Order of two Bloch levels at X in a rectangular lattice with plane group p2mm

A particle in the infinite continuum has H = −∇² + V, with

V = −0.5 C₁ + 0.3 C₂
C₁ = cos x
C₂ = cos x cos y

The coordinates are the phases bᵢ·r of the cell's reciprocal basis, so ∇² = ∂x² + 0.75∂y², with energies in units of ħ²b₁²/2m. Reciprocal vectors G = (h, j) have integer entries, and |G|² = h² + 0.75j².

At Bloch vector k = (1/2, 0), sector A is even under (x, y) → (−x, −y) and (x, −y). Sector B is odd under (−x, −y) and (−x, y). Bound their lowest levels, E_A and E_B, and Δ = E_B − E_A.

Bounds are rounded outwards (lower ones down, upper ones up). Percentages, and bounds on Δ for this V, come from the printed numbers.

Term by term, V ≥ v = −(0.5×1 + 0.3×1) = −0.8.

Sector A has symmetrized waves of kinetic energy 0.25, 1, 2.25, …, of which six are needed.

function | kinetic energy t | mean square
f₁ = cos(x/2) | 0.25 | 1/2
f₂ = cos(x/2) cos y | 1 | 1/4
f₃ = cos(3x/2) | 2.25 | 1/2
f₄ = cos(3x/2) cos y | 3 | 1/4
f₅ = cos(5x/2) | 6.25 | 1/2
f₆ = cos(5x/2) cos y | 7 | 1/4

C₁f₁ = (1/2) f₁ + (1/2) f₃
C₂f₁ = (1/2) f₂ + (1/2) f₄
Vf₁ = −0.25 f₁ + 0.15 f₂ − 0.25 f₃ + 0.15 f₄
C₁f₃ = (1/2) f₁ + (1/2) f₅
C₂f₃ = (1/2) f₂ + (1/2) f₆
Vf₃ = −0.25 f₁ + 0.15 f₂ − 0.25 f₅ + 0.15 f₆

So f₁ has energy θ = 0.25 − 0.25 = 0, and squared couplings (after normalization) w₂ = 0.15²/2 = 0.01125, w₃ = 0.25² = 0.0625 and w₄ = 0.15²/2 = 0.01125. Orthogonal to f₁ and f₃, H ≥ t + v ≥ 1 − 0.8 = 0.2. So E = −0.0818 is a lower bound if the Schur complement of H − E on f₁ and f₃ is nonnegative. Each other function lowers that by at most the product of its couplings over t + v − E, which leaves 1/2 × [[a, b], [b, c]], with
a = 0.0818 − 0.01125/0.2818 − 0.01125/2.2818 ≥ 0.03694
c = 2.3318 − 0.01125/0.2818 − 0.0625/5.5318 − 0.01125/6.2818 ≥ 2.27878
|b| = |−0.25 − 0.01125/0.2818| ≤ 0.28993
As a > 0 and ac ≥ b², E_A ≥ −0.0818. From above, f₁ + u f₃ has energy (−0.5 u + 2.25 u²)/(1 + u²), and u = 0.11 gives E_A ≤ −0.0274.

Sector B starts at t = 0.25, 1, 2.25, …, of which six are needed.

function | t | mean square
g₁ = sin(x/2) | 0.25 | 1/2
g₂ = sin(x/2) cos y | 1 | 1/4
g₃ = sin(3x/2) | 2.25 | 1/2
g₄ = sin(3x/2) cos y | 3 | 1/4
g₅ = sin(5x/2) | 6.25 | 1/2
g₆ = sin(5x/2) cos y | 7 | 1/4

C₁g₁ = −(1/2) g₁ + (1/2) g₃
C₂g₁ = −(1/2) g₂ + (1/2) g₄
Vg₁ = 0.25 g₁ − 0.15 g₂ − 0.25 g₃ + 0.15 g₄
C₁g₃ = (1/2) g₁ + (1/2) g₅
C₂g₃ = (1/2) g₂ + (1/2) g₆
Vg₃ = −0.25 g₁ + 0.15 g₂ − 0.25 g₅ + 0.15 g₆

Here θ = 0.25 + 0.25 = 0.5, and w₂ = 0.15²/2 = 0.01125, w₃ = 0.25² = 0.0625 and w₄ = 0.15²/2 = 0.01125. Keeping g₁ and g₃, with E = 0.165 below 1 − 0.8:
a = 0.335 − 0.01125/0.035 − 0.01125/2.035 ≥ 0.008
c = 2.085 − 0.01125/0.035 − 0.0625/5.285 − 0.01125/6.035 ≥ 1.7498
|b| = |−0.25 + 0.01125/0.035| ≤ 0.0715
As a > 0 and ac ≥ b², E_B ≥ 0.165. From above, g₁ + u g₃ has energy (0.5 − 0.5 u + 2.25 u²)/(1 + u²), and u = 0.14 gives E_B ≤ 0.465.

So far 0.1924 ≤ Δ ≤ 0.5468, which already puts A lower. Now let P project on a sector's n functions of least kinetic energy, listed above or not. Ritz's upper bound ignores the rest. Schur's lower bound keeps the couplings to them, but lowers V to −0.8 among them. Aronszajn's lowers W = V + 0.8 ≥ 0 to WP(PWP)⁻¹PW, and also bounds the second level, which Temple's inequality needs.

sector | n | Ritz (upper) | Schur | Aronszajn | Temple | (upper − best lower)/splitting | time
A | 1 | 0.000 | −0.086 | −0.075 | −0.342 | 15% | 4 ms
A | 3 | −0.0447 | −0.0541 | −0.0534 | −0.0721 | 1.7% | 4 ms
A | 7 | −0.051683 | −0.051780 | −0.051777 | −0.052455 | 0.019% | 4 ms
A | 16 | −0.05176919 | −0.05176921 | −0.05176921 | −0.05176939 | 4.0×10⁻⁶% | 4 ms
B | 1 | 0.50 | 0.16 | 0.17 | no bound | 66% | 3 ms
B | 3 | 0.4547 | 0.4508 | 0.4510 | 0.4447 | 0.73% | 3 ms
B | 7 | 0.452014 | 0.451930 | 0.451932 | 0.451382 | 0.016% | 4 ms
B | 16 | 0.45194077 | 0.45194075 | 0.45194075 | 0.45194063 | 4.0×10⁻⁶% | 4 ms

Hence 0.50370994 ≤ Δ ≤ 0.50370998, and A is lower. Among all the levels at this k (uncertified), E_A is band 1 and E_B is band 2.

First-order perturbation theory gives Δ = 0.5. Second order gives 0 − 0.01125/0.75 − 0.0625/2 − 0.01125/2.75 ≈ −0.05034 for A, which is provably too high, by about 0.28% of |Δ|. For B it gives 0.5 − 0.01125/0.75 − 0.0625/2 − 0.01125/2.75 ≈ 0.44966, which is provably too low, by about 0.45% of |Δ|.

With λV in place of V, second order predicts Δ ≈ 0.5 λ.

λ | predicted | certified Δ
−1 | −0.500 | [−0.504, −0.503]
0.25 | 0.125 | [0.125, 0.126]
0.5 | 0.250 | [0.250, 0.251]
1 | 0.500 | [0.503, 0.504]
2 | 1.00 | [1.01, 1.02]
4 | 2.00 | [1.94, 1.95]